A parabolic quantum dot with Dresselhaus coupling in a magnetic field

An electron in the continuum plane has H = ½π² + 1.125r² + 0.75(σ_xπ_x − σ_yπ_y), with π = p + 2(−y, x) for a field B = 4, Pauli matrices σ and ħ = m = e = 1. Enclose E, the lowest level with J = L_z − σ_z/2 = 1/2.

Bounds, including intermediate ones, are rounded outwards (lower ones down, upper ones up). Relative gaps and percentages come from the printed numbers.

The Fock–Darwin frequencies are Ω = √(2.25 + 4) = 2.5 and Ω ± B/2 = 4.5 and 0.5. With n₊ and n₋ circular quanta, L_z = n₊ − n₋ and the energy is 2.5 + 4.5n₊ + ½n₋. The coupling raises n₊ while turning ↓ to ↑, with the squared element (0.75·4.5)²(n₊ + 1)/2.5 = 4.55625(n₊ + 1), and raises n₋ while turning ↑ to ↓, with 0.05625(n₋ + 1). The sector is a chain with energies aᵢ and bonds bᵢ from i to i + 1:
i | n₊, n₋, spin | aᵢ | bᵢ²
0 | 0, 0, ↓ | 2.5 | 4.55625
1 | 1, 0, ↑ | 7 | 0.05625
2 | 1, 1, ↓ | 7.5 | 9.1125
3 | 2, 1, ↑ | 12 | 0.1125
4 | 2, 2, ↓ | 12.5 | 13.66875
5 | 3, 2, ↑ | 17 | 0.16875
6 | 3, 3, ↓ | 17.5 | 18.225

Read as a gauge field, the coupling costs 0.5625, and the diamagnetic inequality gives H ≥ 1.5 − 0.5625 = 0.9375. Completing a square on each mode instead leaves 2.5 − 1.0125 for ↓ and 2.5 − 0.1125 for ↑, so H ≥ 1.4875.

Cutting the chain gives upper bounds. For lower bounds, Cauchy–Schwarz trades each bond b of the tail for shifts −w and −b²/w of its two sites. If the tail then stays above ε, there are at most as many levels below ε as negative pivots dᵢ = aᵢ − ε − bᵢ²/dᵢ₊₁.

Keep 3 sites, with w alternating between 0.92 and 0.012 from b₂ on. Site 3 becomes 12 − 0.012 − 9.1125/0.92 ≥ 2.08310, and site 4 becomes 12.5 − 0.92 − 0.1125/0.012 ≥ 2.20500. Every two sites these rise by 0.048 and 0.31. At ε = 1.64702:
  d₂ = 5.85298 − 0.92 ≈ 4.933
  d₁ = 5.35298 − 0.05625/4.933 ≈ 5.341577
  d₀ = 0.85298 − 4.55625/5.341577 ≈ 0.0000016
With no negative pivots, E ≥ 1.64702. The plain cut at ε = 1.64727 has
  d₂ = 5.85273
  d₁ = 5.35273 − 0.05625/5.8527 ≈ 5.343119
  d₀ = 0.85273 − 4.55625/5.343119 ≈ −0.0000023
With one negative pivot, E ≤ 1.64727.

Keep 5 sites, with w alternating between 0.92 and 0.012 from b₄ on. Site 5 becomes 17 − 0.012 − 13.66875/0.92 ≥ 2.130663043, and site 6 becomes 17.5 − 0.92 − 0.16875/0.012 ≥ 2.517500000. Every two sites these rise by 0.048 and 0.31. At ε = 1.647033635:
  d₄ = 10.852966365 − 0.92 ≈ 9.932966
  d₃ = 10.352966365 − 0.1125/9.932966 ≈ 10.34164044
  d₂ = 5.852966365 − 9.1125/10.34164044 ≈ 4.971819892
  d₁ = 5.352966365 − 0.05625/4.971819892 ≈ 5.34165260038
  d₀ = 0.852966365 − 4.55625/5.34165260038 ≈ 0.00000000031
With no negative pivots, E ≥ 1.647033635. The plain cut at ε = 1.647033661 has
  d₄ = 10.852966339
  d₃ = 10.352966339 − 0.1125/10.853 ≈ 10.3426005
  d₂ = 5.852966339 − 9.1125/10.3426005 ≈ 4.97190166
  d₁ = 5.352966339 − 0.05625/4.97190166 ≈ 5.34165276044
  d₀ = 0.852966339 − 4.55625/5.34165276044 ≈ −0.00000000013
With one negative pivot, E ≤ 1.647033661.

In exact arithmetic, with gaps relative to the oscillator energy 2.5:
sites | first w | lower | upper | relative gap | seconds
1 | 0.92 | 1.57 | 2.51 | 0.38 | 0.03
2 | 0.012 | 1.6469 | 1.6486 | 6.8e-4 | 0.04
3 | 0.92 | 1.64702 | 1.64727 | 1.0e-4 | 0.04
4 | 0.012 | 1.64703361 | 1.64703394 | 1.3e-7 | 0.04
5 | 0.92 | 1.647033635 | 1.647033661 | 1.0e-8 | 0.04

The eigenstate's weights on sites 0 to 4 are about 0.8620, 0.1376, 3.1e-4, 2.7e-5 and 3.0e-8 (uncertified). They give ⟨σ_z⟩ ≈ −0.725. Second-order perturbation theory from site 0 gives 2.5 − 4.55625/4.5 ≈ 1.488, which is below the best lower bound by 6.4% of 2.5.

The lowest level at six values of J:
J | without the coupling | lower | upper
3/2 | 7 | 5.48288 | 5.48289
1/2 | 2.5 | 1.64703 | 1.64704
−1/2 | 2.5 | 2.03989 | 2.03990
−3/2 | 3 | 2.46283 | 2.46284
−5/2 | 3.5 | 2.89928 | 2.89929
−7/2 | 4 | 3.34389 | 3.34390
Of these, J = 1/2 is the lowest. Any other J has n₊ ≥ 2 or n₋ ≥ 4, so its quanta carry at least 2. Completing squares with a share 0.7 of that energy absorbs the coupling, and leaves at least 2.5 + 0.3·2 + min(−1.0125/0.7, −0.1125/0.7) ≥ 1.653, so J = 1/2 is the ground state.